Building the Kantorovich potential of four electrons on 13 sites of a kagome lattice

A finite lattice model has four electrons, at most one per site. Along two unit vectors at 60°, the sites are A (3,0), B (1,1), C (2,1), D (3,1), E (4,1), F (1,2), G (3,2), H (0,3), J (1,3), K (2,3), L (3,3), M (1,4), P (1,5):

     A
  B C D E
   F   G
  H J K L
     M
      P

The gate-screened pair energy 100(1/r − 1/√(r² + 4)) is rounded to w = 55, 20, 15, 8, 6, 4, 3, 3, 2 at squared distances r² = 1, 3, 4, 7, 9, 12, 13, 16, 19. The mean occupations are ρ = A 0.4, B 0.4, C 0.4, D 0.1, E 0.2, F 0.4, G 0.2, H 0.4, J 0.1, K 0.2, L 0.5, M 0.2, P 0.5. A plan is a mixture of configurations (lists of occupied sites) with these means, and V is the least mean repulsion of any plan. No quantum state with these occupations has less.

The pair energies are
   B  C  D  E  F  G  H  J  K  L  M  P
A 20 55 55 20 15 15  6  8  8  6  4  2
B    55 15  6 55  8 20 15  8  4  6  3
C       55 15 55 20 15 20 15  8  8  3
D          55 20 55  8 15 20 15  8  4
E              8 55  4  8 15 20  6  3
F                15 55 55 20  8 15  6
G                    8 20 55 55 15  8
H                      55 15  6 20  8
J                         55 15 55 15
K                            55 55 20
L                               20 15
M                                  55

Given any potential u on the sites, call a configuration's repulsion minus its sum of u its net energy. If c is the lowest of the 715 net energies, averaging gives V ≥ c + Σ u_i ρ_i. Start from the Fermi–Amaldi potential, 3/4 of Σ_{j≠i} w_ij ρ_j, rounded: u = A 44, B 54, C 72, D 75, E 41, F 74, G 68, H 46, J 79, K 72, L 40, M 60, P 27. The lowest is BDJL, with c = 79 − 54 − 75 − 79 − 40 = −169, so V ≥ −169 + 213.1 = 44.1.

If every lowest configuration has at most k electrons in a set S, but ρ(S) > k, raising u on S by δ gains δ(ρ(S) − k), until a fuller configuration ties. Each step scans many sets for an S with a large gain. It lists the configurations that are lowest, then one that ties with them soonest and its present net energy.
1. S = ABCFHLP has ρ = 3 but gets 2 from BDJL. AFGP has 3 there, at 61 − 44 − 74 − 68 − 27 = −152, so δ = 17. Now u = (61, 71, 89, 75, 41, 91, 68, 63, 79, 72, 57, 60, 44), c = −203, V ≥ 61.1.
2. S = BCEF has ρ = 1.4 but gets 1 from AFGP, BDJL. CEFP has 3 there, at 90 − 89 − 41 − 91 − 44 = −175, so δ = 28/2 = 14. Now u = (61, 85, 103, 75, 55, 105, 68, 63, 79, 72, 57, 60, 44), c = −217, V ≥ 66.7.
3. S = ABCFHKL has ρ = 2.7 but gets at most 2 from AFGP, BDJL, CEFP, CEHP, CEJP. AFLM has 3 there, at 68 − 61 − 105 − 57 − 60 = −215, so δ = 2. Now u = (63, 87, 105, 75, 55, 107, 68, 65, 79, 74, 59, 60, 44), c = −221, V ≥ 68.1.
4. S = BEGKLMP has ρ = 2.2 but gets 2 from AFGP, AFLM, AFLP, BDJL, CEFP, CEHP. BEJP has 3 there, at 50 − 87 − 55 − 79 − 44 = −215, so δ = 6. Now u = (63, 93, 105, 75, 61, 107, 74, 65, 79, 80, 65, 66, 50), c = −233, V ≥ 69.3.
5. S = ABCGHKL has ρ = 2.5 but gets at most 2 from AFGP, AFLM, AFLP, BDJL, BEJP, CEFP, CEHP. ABJL has 3 there, at 68 − 63 − 93 − 79 − 65 = −232, so δ = 1. Now u = (64, 94, 106, 75, 61, 107, 75, 66, 79, 81, 66, 66, 50), c = −235, V ≥ 69.8.
6. S = ABCDKMP has ρ = 2.2 but gets 2 from ABJL, AFGP, AFLM, AFLP, BDJL, CEHK, CEHP, CGHP. BDLM has 3 there, at 68 − 94 − 75 − 66 − 66 = −233, so δ = 2. Now u = (66, 96, 108, 77, 61, 107, 75, 66, 79, 83, 66, 68, 52), c = −239, V ≥ 70.2.
7. S = BCF has ρ = 1.2 but gets 1 from ABJL, AFGP, AFLM, AFLP, BDJL, BDLM, CEHK, CEHP, CGHP. CEFP has 2 there, at 90 − 108 − 61 − 107 − 52 = −238, so δ = 1. Now u = (66, 97, 109, 77, 61, 108, 75, 66, 79, 83, 66, 68, 52), c = −240, V ≥ 70.4.
8. S = BFH has ρ = 1.2 but gets 1 from ABJL, AFGP, AFLM, AFLP, BDJL, BDLM, CEFP, CEHK, CEHP, CFLP, CGHP. BEHK has 2 there, at 68 − 97 − 61 − 66 − 83 = −239, so δ = 1. Now u = (66, 98, 109, 77, 61, 109, 75, 67, 79, 83, 66, 68, 52), c = −241, V ≥ 70.6.
9. S = ABCDFH has ρ = 2.1 but gets 2 from ABJL, AFGP, AFLM, AFLP, BDJL, BDLM, BEHK, CEFP, CEHK, CEHP, CFLP, CGHP. BDHL has 3 there, at 68 − 98 − 77 − 67 − 66 = −240, so δ = 1. Now u = (67, 99, 110, 78, 61, 110, 75, 68, 79, 83, 66, 68, 52), c = −243, V ≥ 70.7.
10. S = ABCKMP has ρ = 2.1 but gets at most 2 from ABJL, AFGP, AFLM, AFLP, BDHL, BDJL, BDLM, BEHK, CEFP, CEHK, CEHP, CFLP, CGHP. BCEM has 3 there, at 96 − 99 − 110 − 61 − 68 = −242, so δ = 1. Now u = (68, 100, 111, 78, 61, 110, 75, 68, 79, 84, 66, 69, 53), c = −245, V ≥ 70.8.
11. S = ABCDFH has ρ = 2.1 but gets 2 from ABJL, AFGP, AFLM, AFLP, BCEM, BCLM, BDKP, BDLM, BEHK, CEFP, CEHK, CEHP, CFLP, CGHP. BDHK has 3 there, at 86 − 100 − 78 − 68 − 84 = −244, so δ = 1. Now u = (69, 101, 112, 79, 61, 111, 75, 69, 79, 84, 66, 69, 53), c = −247, V ≥ 70.9.

The lowest configurations can now be mixed into ρ, and such a plan attains the bound:
probability | configuration | repulsion | sum of u
0.2 | AFLP | 15 + 6 + 2 + 8 + 6 + 15 = 52 | 299
0.2 | CGHP | 20 + 15 + 3 + 8 + 8 + 8 = 62 | 309
0.1 | ABJL | 20 + 8 + 6 + 15 + 4 + 15 = 68 | 315
0.1 | AFLM | 15 + 6 + 4 + 8 + 15 + 20 = 68 | 315
0.1 | BCEM | 55 + 6 + 6 + 15 + 8 + 6 = 96 | 343
0.1 | BDHK | 15 + 20 + 8 + 8 + 20 + 15 = 86 | 333
0.1 | BEHK | 6 + 20 + 8 + 4 + 15 + 15 = 68 | 315
0.1 | CFLP | 55 + 8 + 3 + 8 + 6 + 15 = 95 | 342
Hence V = 0.2·52 + 0.2·62 + 0.1·68 + 0.1·68 + 0.1·96 + 0.1·86 + 0.1·68 + 0.1·95 = 70.9, which is 70.85 below the mean field, Σ_{i<j} w_ij ρ_i ρ_j = 141.75. Relative to that 70.85, the gap was 38% initially, 4.0% after step 3, 0.99% after step 6, 0.28% after step 9 and 0.14% after step 10.